A donor in a parabolic well

The confinement has ω_z = 1. In effective atomic units and without spin, H = ½p² + ½z² − 1/r. Enclose E, the lowest level with L_z = m = 0 and even parity under z → −z, in the 3D continuum.

Bounds, including intermediate ones, are rounded outwards (lower ones down, upper ones up), and each ε up to which W ≥ 0 is proved is rounded down. Gaps and percentages come from the printed numbers.

Expanded, H = H₀ − 1/r with H₀ = ½p² + ½z². Its spectrum in the sector starts at E₀ = 0.5·1 = 0.5.

Dropping the harmonic terms leaves the Coulomb level n = 1, so E ≥ −1/2. Giving 0.43p² to the attraction puts its level n = 1 at −0.5/0.86. Then H₀ − 0.43p² starts at 0.5·√0.14 ≥ 0.1870. Together, E ≥ −0.3944. From above, the trial function e^(−λr) with nℓ = 1s has ⟨H⟩ = 0.5λ² − λ + 0.5/λ², and λ = 1.4 gives E ≤ −0.1648.

To prove E ≥ ε, show that H − ε has no negative eigenvalue. For a share t of the kinetic energy, write H − ε = [t(p² + λ²)/2 − 1/r] + W. The bracket is diagonal in the Sturmians, which are Coulomb functions with the common exponent λ and ⟨1/r⟩ = 1. Its entries are tλn − 1, with n = radial nodes + ℓ + 1, so only the first few are negative. If W ≥ 0, then W ≥ WP(PWP)⁻¹PW for any projector P (Aronszajn), and with P on a few Sturmians that leaves a finite matrix. For one function φ, with w = ⟨s, Wφ⟩ on each Sturmian s, the determinant changes sign, so that one negative eigenvalue is lifted, if ⟨φ, Wφ⟩ + Σw²/(tλn − 1) < 0. Sturmians left out of a table have w = 0.

Take t = 0.55, λ = 1.5 and ε = −0.302. Then H₀ − 0.275p² starts at 0.5·√0.45 ≥ 0.33541. That is at least ε + tλ²/2 = 0.31675, so W ≥ 0. For the single Sturmian φ with nℓ = 1s,
  Wφ = [0.675/r − 0.823 + ½z²]φ.
The table has each operator's element between s and φ at λ = 1. By scaling, w is their sum with the weights −0.823/1.5 ≈ −0.54867 and 0.5/1.5³ ≈ 0.14815, plus 0.675 for s = φ.
s (nℓ) | overlap | z² | w | tλn − 1 | w²/(tλn − 1)
1s | 1 | 1 | 0.2745 | −0.175 | −0.4306
2s | −√2/2 | −3√2/2 | 0.07369 | 0.65 | 0.008354
3s | 0 | √3 | 0.2566 | 1.475 | 0.04464
3d | 0 | √6 | 0.3629 | 1.475 | 0.08929
4s | 0 | −1/2 | −0.07408 | 2.3 | 0.0024
4d | 0 | −1 | −0.1482 | 2.3 | 0.009549
The last column and ⟨φ, Wφ⟩ = 0.2745 add up to −0.0019 < 0. That lifts the bracket's only negative entry, so E ≥ −0.302.

A mixture φ = Σ c·s does better, at t = 0.73, λ = 1.2 and ε = −0.268. Then H₀ − 0.365p² starts at 0.5·√0.27 ≥ 0.25980. That covers ε + tλ²/2 = 0.2576. With ⟨X⟩ for ⟨s, Xφ⟩ at λ = 1.2,
  w = ⟨s, Wφ⟩ = 0.324·n·c − 0.452⟨1⟩ + 0.5⟨z²⟩.
s (nℓ) | c | ⟨1⟩ | ⟨z²⟩ | w | tλn − 1 | w²/(tλn − 1)
1s | 6 | 4.4107 | 2.2446 | 1.0727 | −0.124 | −9.2797
2s | 1 | −1.8689 | −3.3148 | −0.16466 | 0.752 | 0.0361
3s | 0 | −1.0206 | 0.34395 | 0.63329 | 1.628 | 0.24635
3d | 0 | 0 | 3.4935 | 1.7468 | 1.628 | 1.8743
4s | 0 | 0 | 1.94674 | 0.97337 | 2.504 | 0.37837
4d | 0 | 0 | 1.43824 | 0.71912 | 2.504 | 0.20652
5s | 0 | 0 | −0.91501 | −0.45751 | 3.38 | 0.0619
5d | 0 | 0 | −1.5311 | −0.76555 | 3.38 | 0.17339
Here Σ cw = 6.272 and the last column sums to −6.303. Their total is negative, so E ≥ −0.268.

Now P takes all Sturmians with n ≤ N. The upper bound is Rayleigh–Ritz's in the same shells, with its own λ, and both are checked in interval arithmetic.
N | functions | λ | t | lower | upper | gap/binding | seconds, given λ
1 | 1 | 1.6 | 0.5 | −0.291 | −0.164 | 0.17 | 0.009
2 | 2 | 2.2 | 0.29 | −0.287 | −0.191 | 0.13 | 0.009
3 | 4 | 1.8 | 0.39 | −0.2555 | −0.2381 | 0.023 | 0.009
5 | 9 | 2 | 0.328 | −0.2473 | −0.24502 | 0.0031 | 0.01
7 | 16 | 2 | 0.32 | −0.24629 | −0.24579 | 6.7e-4 | 0.01
10 | 30 | 2 | 0.327 | −0.245936 | −0.245894 | 5.6e-5 | 0.02
14 | 56 | 2.5 | 0.219 | −0.2459107 | −0.24590900 | 2.3e-6 | 0.02
20 | 110 | 2.5 | 0.21 | −0.245909507 | −0.245909483 | 3.2e-8 | 0.03
λ and t are only roughly tuned in each row, so a row can do worse than an earlier bound. The binding energy obeys 0.745909483 ≤ E₀ − E ≤ 0.745909507, and relative gaps use its lower end. The earlier lower bounds fall short of the best upper one by 34% (free atom), 20% (shared kinetic energy), 7.5% (one-function projection) and 3.0% (mixture).

Perturbation theory from −1/2 adds 0.5 at first order, and −43/48 (ℓ = 0) and −5/6 (ℓ = 2) at second order. Its total, −1.73, is below the best lower bound by 199% of the binding energy.

Keeping only the lowest angular momenta, at N = 10 and the same λ, with t searched afresh:
max ℓ | its weight in ψ at N = 20 (uncertified) | lower | upper
0 | 0.9686 | −0.271 | −0.196
2 | 0.0294 | −0.2488 | −0.2410
4 | 0.0018 | −0.24636 | −0.24530
6 | 1.6e-4 | −0.245997 | −0.245821

At N = 10 and λ = 2, a small t leaves more Sturmians with tλn < 1, and a large t makes W ≥ 0 fail sooner:
t | 1/(tλ) | W ≥ 0 is proved up to ε = | lower
0.03 | 16.7 | 0.4324 | none found
0.08 | 6.25 | 0.3195 | −0.24642
0.2 | 2.50 | 0.0472 | −0.245996
0.327 | 1.53 | −0.2439 | −0.245936
0.65 | 0.769 | −1.0042 | −1.005

The best Ritz function's moments (uncertified), with the first trial's in brackets, are ⟨1/r⟩ ≈ 1.22 (1.40), ⟨x² + y²⟩ ≈ 1.47 (1.02) and ⟨z²⟩ ≈ 0.365 (0.510).

Other levels, bounded the same way:
sector | level | lower | upper | level − E ≥ | ≤
m = 0, odd in z | 1 | 1.06623 | 1.06626 | 1.31213 | 1.31217
m = 1, even in z | 1 | 0.30513 | 0.30514 | 0.55103 | 0.55105
m = 1, odd in z | 1 | 1.33167 | 1.33171 | 1.57757 | 1.57762

Varying a factor on the confining frequencies:
factor | E₀ | binding at least | at most
0.3 | 0.15 | 0.61254 | 0.61256
0.7 | 0.35 | 0.70005 | 0.70007
1 | 0.5 | 0.74590 | 0.74591
1.4 | 0.7 | 0.79346 | 0.79347